Temple and Schur bounds for Cu₅ as a ring of 5

All 5 sites are Cu²⁺ (s = 1/2). H = Σ J Sᵢ·Sⱼ over 5 bonds (model values, cm⁻¹):
J = 40 on 1–2, 1–5, 2–3, 4–5
J = 35 on 3–4
Bound E(S), the lowest energy of total spin S, and find the ground state's spin.

Bounds are rounded outwards (lower ones down, upper ones up), and the squared elements w and the terms of Schur's sum are rounded up. Errors and differences come from the printed numbers.

With S(…) summing spins, H is H₀ = 40 S(1,4)·S₅ + 40 S₂·S₃ plus V = 40 S₁·S₂ + 35 S₃·S₄. If S(1,4), S(1,4,5) and S(2,3) have spins a, b and c, H₀ has Kambe's levels ε = −20 a(a+1) + 20 b(b+1) + 20 c(c+1) − 45. Piece by piece,
  40 S₁·S₂ ≥ −40×(1/2)×(1/2 + 1) = −30
  35 S₃·S₄ ≥ −35×(1/2)×(1/2 + 1) = −26.25
So V ≥ −30 − 26.25 = −56.25.

By Weyl, a sector's nth level is at least its nth ε − 56.25; ρ is this bound for n = 2. Its first Kambe state has ⟨H⟩ = η ≥ E, where each bond of V adds J × projection factors × the dot product of the groups it joins. V's squared elements w to other states follow from 6j symbols, and only nonzero ones are listed. Temple gives E ≥ η − Σw/(ρ − η) if η < ρ. The Schur complement gives E ≥ L if L < ρ and Σ w/(ε − 56.25 − L) ≤ η − L.

S = 1/2, 5 multiplets: (a, b, c) = (1, 1/2, 0) at ε = −70, (0, 1/2, 0) at −30, (1, 1/2, 1) at −30, (0, 1/2, 1) at 10, …
  η = −70 + 0 + 0 = −70, and ρ = −86.25.
  To (1, 1/2, 1) at −30: w = (40 − 35)²×1/12 < 2.084
  To (0, 1/2, 1) at 10: w = (40 + 35)²×1/16 < 351.6
  To (1, 3/2, 1) at 30: w = (40 − 35)²×1/24 < 1.042
  Temple fails, as η ≥ ρ.
  Schur: L = −86.52 works, as 2.084/0.27 + 351.6/40.27 + 1.042/60.27 ≤ 7.719 + 8.732 + 0.018 = 16.469 ≤ 16.52.

S = 3/2, 4 multiplets: (a, b, c) = (1, 1/2, 1) at ε = −30, (1, 3/2, 0) at −10, (0, 1/2, 1) at 10, (1, 3/2, 1) at 30.
  η = −30 + 40×(2/3)×(1/2)×(1/2) + 35×(1/2)×(2/3)×(1/2) = −17.5, and ρ = −66.25.
  To (1, 3/2, 0) at −10: w = (40 − 35)²×1/48 < 0.5209
  To (0, 1/2, 1) at 10: w = (40 − 35)²×1/48 < 0.5209
  To (1, 3/2, 1) at 30: w = (40 + 35)²×5/144 < 195.4
  Temple fails, as η ≥ ρ.
  Schur: L = −66.27 works, as 0.5209/0.02 + 0.5209/20.02 + 195.4/40.02 ≤ 26.045 + 0.027 + 4.883 = 30.955 ≤ 48.77.

S = 5/2, 1 multiplet: (a, b, c) = (1, 3/2, 1) at ε = 30.
  η = 30 + 40×(1/3)×(1/2)×(3/2) + 35×(1/2)×(1/3)×(3/2) = 48.75, which is E.

Diagonalization certifies −74.561 ≤ E(1/2) ≤ −74.560. Errors from that upper end, relative to η − E ≈ −70 + 74.56 = 4.56, with Schur and Ritz keeping the lowest Kambe states exactly:
  Weyl: ≥ −126.25 (1134%)
  1 state: ≥ −86.52 (262%), ≤ −70 (100%)
  3 states: ≥ −80.58 (132%), ≤ −70.31 (93%)
  4 states: ≥ −75.34 (17%), ≤ −74.43 (2.9%)

So S = 1/2 is lowest, by between −66.27 + 74.56 = 8.29 and −17.5 + 74.561 = 57.061 cm⁻¹.